The order of the low levels of LiH₂³⁺ (triangle with sides R and 3R/2 at 90°, R = 1.25 bohr)

Two electrons move in the continuum around fixed nuclei: H(1) is a distance R from H(2) and Li is 3R/2 from it, at an angle of 90°, where R = 1.25. In atomic units Ĥ = h₁ + h₂ + 1/r₁₂, with h = −∇²/2 − 1/r_H(1) − 1/r_H(2) − 3/r_Li. Energies omit the nuclear repulsion, 1/1.25 + 3/1.875 + 3/2.2535 ≈ 3.731. The point group is Cs, with H(1) at (1.51, 0, 0), H(2) at (0.67, −0.93, 0) and Li at (−0.73, 0.31, 0). Levels are numbered 1¹A′, 2¹A′, … in each sector. How much of their order can be proved?

Bounds are rounded outwards (lower ones down, upper ones up). Gaps come from the printed numbers.

The states of h below −0.61 are counted by the eigenvalues above 1 of its Birman–Schwinger kernel. Expanding that in 1950 Sturmians, with a bound on the rest, shows that eigenvalue number 30 is at most 0.97, so there are only 29: 19×a′ + 10×a″. Gaussian orbitals |i⟩ approximate those, and 8×a′ + 3×a″ more allow for correlation. Bounds on their residuals prove h ≥ Σ eᵢ|i⟩⟨i| − 0.61(1 − P), where P projects on all 40. These are the main ones used below, with their radius about the centre of charge, their mean inverse distance from each kind of centre (which shows where they sit) and their e:

orbital | √⟨r²⟩ | ⟨1/r_H(1)⟩ | ⟨1/r_H(2)⟩ | ⟨1/r_Li⟩ | e
1a′ | 0.959 | 0.45 | 0.54 | 2.99 | −5.487
2a′ | 1.41 | 1.00 | 1.19 | 0.67 | −2.875
3a′ | 1.68 | 0.62 | 0.65 | 0.72 | −2.122
1a″ | 1.70 | 0.46 | 0.53 | 0.78 | −2.031
4a′ | 2.3 | 0.34 | 0.38 | 0.80 | −1.795
5a′ | 1.9 | 0.82 | 0.62 | 0.71 | −1.708
6a′ | 2.1 | 0.59 | 0.73 | 0.59 | −1.516

Without repulsion a configuration has its bare energy, the sum of its e. A state with an electron outside P is only known to lie above −5.487 − 0.61 = −6.097, a ceiling on every bound from these orbitals. Bazley's projection restores part of the repulsion: by Cauchy–Schwarz, 1/r₁₂ is at least the operator that is (Q r₁₂ Q)⁻¹ on a set Q of configurations and 0 elsewhere, so that replacement lowers every level. Here Q holds all 1600 products, and the true Ĥ in the same space gives upper bounds (19 s). Each gap is relative to the level's distance below the one-electron ion at −5.484.

level | leading configuration (uncertified) | its bare energy | lower | upper | gap
1¹A′ | (1a′)² 96% | −5.487 − 5.487 = −10.974 | −9.401 | −9.249 | 4.0%
1³A′ | 1a′ 2a′ 98% | −5.487 − 2.875 = −8.362 | −7.807 | −7.792 | 0.65%
2¹A′ | 1a′ 2a′ 94% | −5.487 − 2.875 = −8.362 | −7.754 | −7.725 | 1.3%
2³A′ | 1a′ 3a′ 92% | −5.487 − 2.122 = −7.609 | −7.017 | −7.005 | 0.79%
3¹A′ | 1a′ 3a′ 87% | −5.487 − 2.122 = −7.609 | −6.987 | −6.970 | 1.1%
1³A″ | 1a′ 1a″ 92% | −5.487 − 2.031 = −7.518 | −6.886 | −6.873 | 0.94%
1¹A″ | 1a′ 1a″ 87% | −5.487 − 2.031 = −7.518 | −6.845 | −6.825 | 1.5%
3³A′ | 1a′ 4a′ 75% | −5.487 − 1.795 = −7.282 | −6.707 | −6.691 | 1.3%
4¹A′ | 1a′ 4a′ 78% | −5.487 − 1.795 = −7.282 | −6.651 | −6.611 | 3.5%
4³A′ | 1a′ 5a′ 72% | −5.487 − 1.708 = −7.195 | −6.644 | −6.622 | 1.9%
5¹A′ | 1a′ 5a′ 79% | −5.487 − 1.708 = −7.195 | −6.592 | −6.549 | 4.0%
5³A′ | 1a′ 6a′ 87% | −5.487 − 1.516 = −7.003 | −6.491 | −6.471 | 2.0%

The same calculation puts every other level at −6.463 or above, so exactly 6·1 + 6·3 = 24 states lie lower, counting each level's spin and spatial degeneracy. The proved order is 1¹A′ < 1³A′ < 2¹A′ < 2³A′ < 3¹A′ < 1³A″ < 1¹A″ < 3³A′ < {4¹A′, 4³A′} < 5¹A′ < 5³A′, with overlapping enclosures in braces.

Separate Temple–Lehmann bounds with correlated Gaussians narrow 1¹A′ to [−9.2620627, −9.2620511], 1³A′ to [−7.794076, −7.793933] and 1³A″ to [−6.876153, −6.875495].

Where one configuration makes up at least half of both a triplet and a singlet of the same symmetry, the best of these enclosures test Hund's rule. The means are those of the pure configuration in each spin:

configuration | levels | ⟨r₁₂⟩ | ⟨1/r₁₂⟩ | singlet − triplet | lower level
1a′ 2a′ | 1³A′, 2¹A′ | 1.94, 1.89 | 0.587, 0.673 | [0.039933, 0.069076] | triplet
1a′ 3a′ | 2³A′, 3¹A′ | 1.81, 1.74 | 0.658, 0.748 | [0.018, 0.047] | triplet
1a′ 1a″ | 1³A″, 1¹A″ | 1.71, 1.61 | 0.703, 0.813 | [0.030495, 0.051153] | triplet
1a′ 4a′ | 3³A′, 4¹A′ | 1.84, 1.78 | 0.652, 0.783 | [0.040, 0.096] | triplet
1a′ 5a′ | 4³A′, 5¹A′ | 2.17, 2.12 | 0.584, 0.698 | [0.030, 0.095] | triplet